CH₃ torsion in 1-iodopropane: the A–E splitting

The CH₃ group of 1-iodopropane (SMILES CCCI), with the dihedral I–C–C–C near 180°, turns about its C–C bond. In cm⁻¹, on 2π-periodic functions,

H = −6.15 d²/dφ² + V, V = 1056(1 − cos 3φ)/2 + 4(1 − cos 6φ)/2.

V was fitted to MP2/def2-TZVP energies along a relaxed scan, and F = 6.15 comes from the reduced moment of inertia; the rounded numbers define H.

H mixes the waves exp(imφ) only within a class of m modulo 3. Let E_A and E_E be the lowest levels for m ≡ 0 and m ≡ 1, and bound δ = E_E − E_A. All claims are about this model, not about experiment.

Bounds, including derived ones, are rounded outwards (lower ones down, upper ones up). Widths, ratios and the difference of two Ritz values come from the printed numbers.

With c = cos 3φ, V = 532 − 528c − 4c² ≥ 0. The positive function exp(bc) has local energy Hψ/ψ = V + 55.35(bc − b²(1 − c²)). At b = 2.07 that is 294.8308 − 413.4255c + 233.1692c², least at c = 0.887, so by Barta's inequality both levels are at least 111.57.

In plane waves the diagonal is 6.15m² + 530, and m is coupled to m ± 3 by −264 and to m ± 6 by −1. For E_E keep the 5 waves m = −5, −2, 1, 4, 7, whose diagonal entries are 683.75, 554.6, 536.15, 628.4, 831.35. The lowest eigenvector of this block is about (0.269, 0.563, 0.638, 0.422, 0.159), and gives E_E ≤ 128.3.

Since V ≥ 0 and E_E ≤ 128.3, on the omitted waves H − E_E is at least the diagonal matrix 6.15m² − 128.3, which is 265.3 at m = −8, 486.7 at m = 10, 615.85 at m = −11 and 911.05 at m = 13, and larger beyond. Eliminating them (a Schur complement) therefore takes at most Σₘ H_am H_mb/(6.15m² − 128.3) from the block, as a matrix in a and b. The corners lose 264²/265.3 + 1²/615.85 = 262.71 at m = −5 and 264²/486.7 + 1²/911.05 = 143.20 at m = 7; the off-diagonal entries beside them lose 0.995 and 0.542, and the diagonal loses 0.00377 at m = −2 and 0.00205 at m = 4. With 90.3 subtracted from its diagonal, the lowered block has the positive pivots 330.7, 252.0, 167.6, 118.9, 2.0. So E_E ≥ 90.3.

Keeping more waves of least |m| in each class gives (fewer than 3 do not bound δ, and are left out):

waves | E_A | E_E | δ | width/final δ | time
3 | [−1306, 183] | ≤ 187.5 | no bound | – | 7 ms
5 | [103.6, 126.4] | [90.3, 128.3] | [−37, 25] | 1100000 | 20 ms
7 | [117.66, 118.66] | [117.3, 119.0] | [−1.4, 1.4] | 49000 | 30 ms
9 | [118.072, 118.100] | [118.063, 118.116] | [−0.037, 0.044] | 1400 | 40 ms
11 | [118.08006, 118.08051] | [118.07999, 118.08097] | [−0.0006, 0.0010] | 28 | 70 ms
13 | [118.0801631, 118.0801673] | [118.080219, 118.080231] | [5.1×10⁻⁵, 6.8×10⁻⁵] | 0.30 | 90 ms
15 | [118.080163808, 118.080163834] | [118.080221426, 118.080221501] | [5.759×10⁻⁵, 5.770×10⁻⁵] | 0.0019 | 100 ms
17 | [118.08016381169, 118.08016381179] | [118.08022143678, 118.08022143712] | [5.762499×10⁻⁵, 5.762543×10⁻⁵] | 7.6×10⁻⁶ | 100 ms

With 3 waves the omitted floor, 153.75 at |m| = 5, is not above the rounded upper bound 187.5, so E_E has no Schur bound. Barta's bound misses E_A by 6.5, or 110000 times δ, and the Schur bound overtakes it with 7 waves. The two levels' brackets separate with 13 waves. The difference of two Ritz values is no bound: with 11 waves it is 0.00046. For 1-iodopropane the splitting is 1.7275 to 1.7276 MHz, 9.37×10⁻⁶ of the free rotor's value 6.15 cm⁻¹.

Changing one thing at a time:

change | waves | E_A | δ | lower end/5.762499×10⁻⁵
CD₃ (F = 3.5) | 21 | [89.781, 89.782] | [1.694×10⁻⁷, 1.695×10⁻⁷] | 0.00294
CT₃ (F = 2.62) | 25 | [77.928, 77.929] | [4.256×10⁻⁹, 4.257×10⁻⁹] | 7.39×10⁻⁵
cos 6φ term dropped | 17 | [117.31, 117.32] | [5.92511×10⁻⁵, 5.92515×10⁻⁵] | 1.03
coefficient 1056 lowered to 900 | 17 | [108.83, 108.84] | [0.0001944, 0.0001945] | 3.37
coefficient 1056 raised to 1200 | 17 | [126.02, 126.03] | [2.010×10⁻⁵, 2.011×10⁻⁵] | 0.349

Without the term in cos 6φ H is Mathieu's operator with q = 1056/55.35 ≈ 19.0786. The deep-well formula 332.1·√(2/π)·q^(3/4)·exp(−4√q) gives 6.249×10⁻⁵, which is 1.05 times the certified 5.92511×10⁻⁵.

Gaps and ratios use the printed bounds unless stated. Intermediate decimals and uncertified values are each rounded from full precision. The final splitting is the row with 17 waves.